Testing the textbook uncertainty estimate for a three-term power-law potential in two dimensions

(a) A particle in two dimensions has H = −∇² + V with V = r³/2 − r²/2 − 2/r (ħ²/2m = 1). E₀ is its lowest energy with angular momentum ℓ = 2. The kinetic energy here is at least (25/4)⟨1/r⟩². Let C be the minimum over s > 0 of F = 25/(4s²) + V(s). Prove or refute the claim E₀ ≥ C.
(b) As in (a), with V = r³/2 − r²/2 − 4/r.
(c) As in (a), with V = r³/2 − r²/2 − 6/r.

Bounds, including those on C, are rounded outwards (lower ones down, upper ones up). Gaps and percentages come from the rounded numbers as printed.

(a) Writing ψ = r²e^(2iθ)f(r) makes f a radial function in 6 dimensions, with ∇²f = f″ + 5f′/r and weight r⁵.

Jensen's inequality would settle it if V were convex in 1/r, but −r²/2 is concave in it. Here F = s³/2 − s²/2 − 2/s + 25/(4s²), and
  s²(F − 29/15) = s⁵/2 − s⁴/2 − 29s²/15 − 2s + 25/4 = (s − 8/5)²(s³/2 + 11s²/10 + 56s/25 + 907/375) + 2s/375 + 2183/37500 ≥ 0
while F(5/3) = 125/54 − 25/18 − 6/5 + 9/4 = 1067/540 < 1.9760. So C is at most that, and at least 29/15 > 1.9333.

For real W(r), integrating ‖f′ + Wf‖² by parts gives H = A†A + U, with A = d/dr + W and U = V + div W − W², where div W = W′ + 5W/r (it is enough to treat f that vanish near r = 0). As A†A ≥ 0, E₀ ≥ inf U, and a number lies under U if the difference can be written with no negative term. With W = br + a/r, U = r³/2 − (b² + 1/2)r² + 6b − 2ab − 2/r + (4a − a²)/r², and inf U is largest near a = 0.0984 and b = 0.979. For W = r + 1/(8r),
  div W = 6 + 1/(2r²) and W² = r² + 1/4 + 1/(64r²)
  U = r³/2 − 3r²/2 + 23/4 − 2/r + 31/(64r²)
  r²(U − 45/16) = r⁵/2 − 3r⁴/2 + 47r²/16 − 2r + 31/64 = (r − 11/6)²[(r − 1/2)²(r/2 + 149/276) + (27/92)(r − 2/27)²] + 107r/2592 + 197/7776 ≥ 0
so E₀ ≥ 45/16 = 2.8125. That exceeds C, so the claim is true here.

Upper bound. The mean energy of any trial state is at least E₀. The state f = e^(−a²r²/2) has ⟨rⁿ⁺²⟩/⟨rⁿ⟩ = (n + 6)/(2a²) and ⟨r⟩ = 15√π/(16a), and kinetic energy 3a². So ⟨H⟩ = 3a² + 105√π/(64a³) − 3/(2a²) − 3√π·a/4, which has a minimum near a = 1.04, and a = 31/30 gives E₀ ≤ 961/300 + 354375√π/238328 − 1350/961 − 31√π/40 < 3.0604.

So 2.8125 ≤ E₀ ≤ 3.0604, a gap of 7.7% of the kinetic energy (3.21). Numerically (uncertified) E₀ ≈ 3.05532. On the same scale the lower bound misses it by 7.6%, and the upper by 0.16%. C ≈ 1.95935 lies below the numerical E₀ by 34% of that scale.

(b) Jensen's inequality would settle it if V were convex in 1/r, but −r²/2 is concave in it. Here F = s³/2 − s²/2 − 4/s + 25/(4s²), and
  s²(F − 2/3) = s⁵/2 − s⁴/2 − 2s²/3 − 4s + 25/4 = (s − 3/2)²(s³/2 + s² + 15s/8 + 493/192) + (9/64)(s − 11/6)² ≥ 0
while F(3/2) = 27/16 − 9/8 − 8/3 + 25/9 = 97/144 < 0.674. So C is at most that, and at least 2/3 > 0.666.

With W = br + a/r, U = r³/2 − (b² + 1/2)r² + 6b − 2ab − 4/r + (4a − a²)/r², and inf U is largest near a = 0.305 and b = 1.03. For W = r + 1/(3r),
  div W = 6 + 4/(3r²) and W² = r² + 2/3 + 1/(9r²)
  U = r³/2 − 3r²/2 + 16/3 − 4/r + 11/(9r²)
  r²(U − 3/2) = r⁵/2 − 3r⁴/2 + 23r²/6 − 4r + 11/9 = (r − 3/4)²[(1/2)r(r − 3/2)² + (3/4)(r − 27/16)² + 31/3072] + 5r/512 + 35/2304 ≥ 0
so E₀ ≥ 3/2 = 1.5. That exceeds C, so the claim is true here.

Upper bound. The state f = e^(−a²r²/2) has ⟨rⁿ⁺²⟩/⟨rⁿ⟩ = (n + 6)/(2a²) and ⟨r⟩ = 15√π/(16a), and kinetic energy 3a². So ⟨H⟩ = 3a² + 105√π/(64a³) − 3/(2a²) − 3√π·a/2, which has a minimum near a = 1.09, and a = 13/12 gives E₀ ≤ 169/48 + 2835√π/2197 − 216/169 − 13√π/8 < 1.650.

So 1.500 ≤ E₀ ≤ 1.650, a gap of 4.2% of the kinetic energy (3.58). Numerically (uncertified) E₀ ≈ 1.6387. On the same scale the lower bound misses it by 3.9%, and the upper by 0.32%. C ≈ 0.6735 lies below the numerical E₀ by 27% of that scale.

(c) Jensen's inequality would settle it if V were convex in 1/r, but −r²/2 is concave in it. Here F = s³/2 − s²/2 − 6/s + 25/(4s²), and
  s²(F + 11/15) = s⁵/2 − s⁴/2 + 11s²/15 − 6s + 25/4 = s(s − 4/3)²(s²/2 + 5s/6 + 4/3) + (379/135)(s − 565/379)² + 445/40932 ≥ 0
while F(4/3) = 32/27 − 8/9 − 9/2 + 225/64 = −1189/1728 < −0.688. So C is at most that, and at least −11/15 > −0.734.

With W = br + a/r, U = r³/2 − (b² + 1/2)r² + 6b − 2ab − 6/r + (4a − a²)/r², and inf U is largest near a = 0.578 and b = 1.08. For W = 17r/16 + 5/(8r),
  div W = 51/8 + 5/(2r²) and W² = 289r²/256 + 85/64 + 25/(64r²)
  U = r³/2 − 417r²/256 + 323/64 − 6/r + 135/(64r²)
  r²(U + 1/30) = r⁵/2 − 417r⁴/256 + 4877r²/960 − 6r + 135/64 = (r − 5/3)²[(r − 1)²(r/2 + 29/768) + (r − 27/32)² + 149/15360] + 203r²/34560 + 137r/3456 ≥ 0
so E₀ ≥ −1/30 > −0.034. That exceeds C, so the claim is true here.

Upper bound. The state f = e^(−a²r²/2) has ⟨rⁿ⁺²⟩/⟨rⁿ⟩ = (n + 6)/(2a²) and ⟨r⟩ = 15√π/(16a), and kinetic energy 3a². So ⟨H⟩ = 3a² + 105√π/(64a³) − 3/(2a²) − 9√π·a/4, which has a minimum near a = 1.16, and a = 6/5 gives E₀ ≤ 108/25 + 4375√π/4608 − 25/24 − 27√π/10 < 0.176.

So −0.034 ≤ E₀ ≤ 0.176, a gap of 5.1% of the kinetic energy (4.10). Numerically (uncertified) E₀ ≈ 0.1139. On the same scale the lower bound misses it by 3.6%, and the upper by 1.5%. C ≈ −0.7051 lies below the numerical E₀ by 20% of that scale.